Ground-state bootstrap of an anharmonic well in a magnetic field

A spinless particle of unit mass and charge moves in ℝ², with ħ = 1, in a uniform field B = 0.5 across the plane. H = ½(p − A)² + V, with A = ½B(−y, x) and
  V = −0.5x² + 0.5x⁴ + 0.1y⁴ − 0.1x²y².
Bound the ground energy E₀ on both sides.

Bounds, including those on V and trial energies, are rounded outwards (lower ones down, upper ones up). Widths, growth factors and percentages come from the printed numbers, and keep two significant digits.

Expanded,
  H = 0.5p_x² + 0.5p_y² − 0.25xp_y + 0.25yp_x + 0.5x⁴ − 0.1x²y² + 0.1y⁴ − 0.46875x² + 0.03125y².
Means are averaged over the symmetries (x, y) → (−x, −y); y → −y with complex conjugation. The equations of motion are
  i[H, x] = p_x + 0.25y
  i[H, y] = p_y − 0.25x
  i[H, p_x] = 0.25p_y − 2x³ + 0.2xy² + 0.9375x
  i[H, p_y] = −0.25p_x + 0.2x²y − 0.4y³ − 0.0625y
and stationarity gives
  O = xy: ⟨xp_y⟩ + ⟨yp_x⟩ − 0.25⟨x²⟩ + 0.25⟨y²⟩ = 0
  O = xp_x: (80⟨p_x²⟩ + 20⟨xp_y⟩ + 20⟨yp_x⟩ − 160⟨x⁴⟩ + 16⟨x²y²⟩ + 75⟨x²⟩)/80 = 0
  O = yp_y: (80⟨p_y²⟩ − 20⟨xp_y⟩ − 20⟨yp_x⟩ + 16⟨x²y²⟩ − 32⟨y⁴⟩ − 5⟨y²⟩)/80 = 0
No operator lowers the ground energy, so ⟨O†[H, O]⟩ ≥ 0:
  O = x − iy: −⟨xp_y⟩ + ⟨yp_x⟩ + 0.25⟨x²⟩ + 0.25⟨y²⟩ + 1 ≥ 0
  O = p_x + ip_y: (−20⟨p_x²⟩ − 20⟨p_y²⟩ + 160⟨x³p_y⟩ + 16⟨x²yp_x⟩ − 16⟨xy²p_y⟩ − 32⟨y³p_x⟩ − 75⟨xp_y⟩ − 5⟨yp_x⟩ + 232⟨x²⟩ + 40⟨y²⟩ − 35)/80 ≥ 0
  O = p_x − ip_y: (20⟨p_x²⟩ + 20⟨p_y²⟩ − 160⟨x³p_y⟩ − 16⟨x²yp_x⟩ + 16⟨xy²p_y⟩ + 32⟨y³p_x⟩ + 75⟨xp_y⟩ + 5⟨yp_x⟩ + 232⟨x²⟩ + 40⟨y²⟩ − 35)/80 ≥ 0
  O = p_x − ix: (−160⟨p_x²⟩ + 40⟨xp_y⟩ − 40⟨yp_x⟩ − 320⟨x⁴⟩ + 32⟨x²y²⟩ + 630⟨x²⟩ − 16⟨y²⟩ + 5)/160 ≥ 0
  O = p_y − iy: (−160⟨p_y²⟩ + 40⟨xp_y⟩ − 40⟨yp_x⟩ + 32⟨x²y²⟩ − 64⟨y⁴⟩ − 16⟨x²⟩ + 86⟨y²⟩ + 85)/160 ≥ 0
Products of x and p are Weyl-ordered.

The lowest Landau level and V ≥ −0.132, which a sum of squares proves, give E₀ ≥ 0.118. With mixed moments, H equals 0.25 + Σ v†Gv, where the positive pivots of G's Gaussian elimination show that it is a sum of squares:
  v = (y², x², 1), G = [0.1, −0.05, −0.059375; −0.05, 0.5, −0.339375; −0.059375, −0.339375, 0.34], pivots ≈ 0.10, 0.48, 0.018
    v†Gv = 0.5x⁴ − 0.1x²y² + 0.1y⁴ − 0.67875x² − 0.11875y² + 0.34
  v = (p_y, ip_x, iy, x), G = [0.5, −0.21, −0.27, −0.125; −0.21, 0.5, 0.125, 0.32; −0.27, 0.125, 0.15, 0.075; −0.125, 0.32, 0.075, 0.21], pivots ≈ 0.50, 0.41, 0.0039, 0.0050
    v†Gv = 0.5p_x² + 0.5p_y² − 0.25xp_y + 0.25yp_x + 0.21x² + 0.15y² − 0.59
So E₀ ≥ 0.25.

By themselves, squares O†O with O above weight 2 add nothing, since their leading terms can't cancel. They count in the rows that impose both ⟨O†O⟩ ≥ 0 and ⟨O†[H, O]⟩ ≥ 0. The weights are 1 for x and y and 2 for each momentum. The table has the least and greatest ⟨H⟩ that the constraints allow, for all O up to a weight, from exactly checked semidefinite duals. The width between them is relative to E₀ − min V ≈ 0.774.

constraints | free moments | lower | upper | width | seconds
squares only | 9 | 0.275 | none | — | 0.03
both, weight 2 | 7 | 0.275 | 1.109 | 1.1 | 0.04
both, weight 3 | 15 | 0.6358 | 0.712 | 0.098 | 0.07
both, weight 4 | 24 | 0.642346 | 0.6446 | 0.0029 | 0.2
both, weight 5 | 39 | 0.64239380 | 0.6424026 | 1.1×10⁻⁵ | 0.7
both, weight 6 | 55 | 0.642394186 | 0.642394245 | 7.6×10⁻⁸ | 3

A trial state with 46 oscillator states a mode gives E₀ ≤ 0.642394192. With constraints left out at weight 4, each bound's distance from the opposite end of the best interval, [0.642394186, 0.642394192], grows by the factor in brackets:

restriction | lower | upper
momenta appear in no product | 0.630 (×260) | 1.109 (×210)
no product of two momenta | 0.64196 (×9.0) | 0.6449 (×1.1)
no O above weight 2 mixes variables | 0.6400 (×50) | 0.658 (×7.1)
⟨O†[H, O]⟩ ≥ 0 only to weight 3, stationarity kept | 0.6358 (×140) | 0.712 (×32)
⟨O†O⟩ only to weight 3 | 0.6363 (×130) | 0.678 (×16)

With ⟨H⟩ at most the trial state's energy, the constraints bound other means, beside uncertified values.

mean of | certified at weight 4 | an optimum with squares only
L = xp_y − yp_x | [0.01115, 0.01152] | 0.0048
x² + y² | [1.0946, 1.0958] | 1.72
x² − y² | [−0.1818, −0.1803] | −0.18
(x² + y²)² | [2.2281, 2.2322] | 2.96

The trial states (x + iy)ᵐ exp(−(x² + y²)/4v) have energies
  m = 0: 0.25/v − 0.4375v + 1.7v² ≤ 0.702 at v = 0.47
  m = 1: 0.5/v − 0.25 − 0.875v + 5.1v² ≤ 1.466 at v = 0.4
At B = 0, weight 4 and a trial state put the ground energy in [0.609159, 0.609209], so the diamagnetic shift is in [0.0331851, 0.0332352]. Keeping the zero-field state adds B²⟨x² + y²⟩/8 ≈ 0.03504, which is 5.4% above the shift's upper bound. In other fields, at weight 4:

B | E₀ | ⟨xp_y − yp_x⟩
0.25 | [0.6175, 0.6198] | [0.0049, 0.0071]
0.75 | [0.6827, 0.6849] | [0.0155, 0.0185]
1 | [0.7375, 0.7396] | [0.0195, 0.0231]